The order of the low levels of Be₂Li⁹⁺ (isosceles triangle with apex angle 120°, R = 0.8 bohr)

Two electrons move in the continuum around fixed nuclei: Be(1) and Li are each a distance R from Be(2), at an angle of 120°, where R = 0.8. In atomic units Ĥ = h₁ + h₂ + 1/r₁₂, with h = −∇²/2 − 4/r_Be(1) − 4/r_Be(2) − 3/r_Li. Energies omit the nuclear repulsion, 12/0.8 + 16/0.8 + 12/1.386 ≈ 43.66. The point group is Cs, with Be(1) at (0.65, 0, 0), Be(2) at (−0.12, −0.23, 0) and Li at (−0.70, 0.31, 0). Levels are numbered 1¹A′, 2¹A′, … in each sector. How much of their order can be proved?

Bounds are rounded outwards (lower ones down, upper ones up). Gaps come from the printed numbers.

The states of h below −3.02 are counted by the eigenvalues above 1 of its Birman–Schwinger kernel. Expanding that in 1950 Sturmians, with a bound on the rest, shows that eigenvalue number 29 is at most 0.977, so there are only 28: 19×a′ + 9×a″. Gaussian orbitals |i⟩ approximate those, and 3×a″ + 6×a′ more allow for correlation. Bounds on their residuals prove h ≥ Σ eᵢ|i⟩⟨i| − 3.02(1 − P), where P projects on all 37. These are the main ones used below, with their radius about the centre of charge, their mean inverse distance from each kind of centre (which shows where they sit) and their e:

orbital | √⟨r²⟩ | ⟨1/r_Be(1)⟩ | ⟨1/r_Be(2)⟩ | ⟨1/r_Li⟩ | e
1a′ | 0.512 | 1.91 | 3.39 | 1.21 | −17.354
2a′ | 0.711 | 3.39 | 1.92 | 1.10 | −14.252
3a′ | 0.828 | 0.96 | 1.76 | 2.91 | −11.435
1a″ | 0.860 | 1.17 | 1.44 | 1.01 | −8.767
4a′ | 0.92 | 1.25 | 1.35 | 1.19 | −8.331

Without repulsion a configuration has its bare energy, the sum of its e. A state with an electron outside P is only known to lie above −17.354 − 3.02 = −20.374, a ceiling on every bound from these orbitals. Bazley's projection restores part of the repulsion: by Cauchy–Schwarz, 1/r₁₂ is at least the operator that is (Q r₁₂ Q)⁻¹ on a set Q of configurations and 0 elsewhere, so that replacement lowers every level. Here Q holds all 1369 products, and the true Ĥ in the same space gives upper bounds (25 s). Each gap is relative to the level's distance below the one-electron ion at −17.340.

level | leading configuration (uncertified) | its bare energy | lower | upper | gap
1¹A′ | (1a′)² 97% | −17.354 − 17.354 = −34.708 | −32.823 | −32.670 | 1.0%
1³A′ | 1a′ 2a′ over 99% | −17.354 − 14.252 = −31.606 | −30.440 | −30.387 | 0.41%
2¹A′ | 1a′ 2a′ 95% | −17.354 − 14.252 = −31.606 | −29.687 | −29.499 | 1.5%
2³A′ | 1a′ 3a′ over 99% | −17.354 − 11.435 = −28.789 | −27.688 | −27.628 | 0.58%
3¹A′ | 1a′ 3a′ 89% | −17.354 − 11.435 = −28.789 | −27.421 | −27.262 | 1.6%
4¹A′ | (2a′)² 88% | −14.252 − 14.252 = −28.504 | −26.713 | −26.490 | 2.4%
1³A″ | 1a′ 1a″ 99% | −17.354 − 8.767 = −26.121 | −24.977 | −24.933 | 0.58%
1¹A″ | 1a′ 1a″ 98% | −17.354 − 8.767 = −26.121 | −24.797 | −24.704 | 1.3%
3³A′ | 2a′ 3a′ 97% | −14.252 − 11.435 = −25.687 | −24.759 | −24.700 | 0.80%
4³A′ | 1a′ 4a′ 97% | −17.354 − 8.331 = −25.685 | −24.577 | −24.527 | 0.70%

The same calculation puts every other level at −24.493 or above, so exactly 5·1 + 5·3 = 20 states lie lower, counting each level's spin and spatial degeneracy. The proved order is 1¹A′ < 1³A′ < 2¹A′ < 2³A′ < 3¹A′ < 4¹A′ < 1³A″ < {1¹A″, 3³A′} < 4³A′, with overlapping enclosures in braces.

Separate Temple–Lehmann bounds with correlated Gaussians narrow 1¹A′ to [−32.679444, −32.678941], 1³A′ to [−30.390259, −30.389730], 2¹A′ to [−29.5163, −29.5109], 3¹A′ to [−27.290, −27.275], 4¹A′ to [−26.522, −26.505] and 1³A″ to [−24.94011, −24.93700].

Where one configuration makes up at least half of both a triplet and a singlet of the same symmetry, the best of these enclosures test Hund's rule. The means are those of the pure configuration in each spin:

configuration | levels | ⟨r₁₂⟩ | ⟨1/r₁₂⟩ | singlet − triplet | lower level
1a′ 2a′ | 1³A′, 2¹A′ | 0.939, 0.622 | 1.20, 2.22 | [0.873430, 0.879359] | triplet
1a′ 3a′ | 2³A′, 3¹A′ | 0.995, 0.896 | 1.15, 1.58 | [0.338, 0.413] | triplet
1a′ 1a″ | 1³A″, 1¹A″ | 0.971, 0.867 | 1.20, 1.48 | [0.14000, 0.23611] | triplet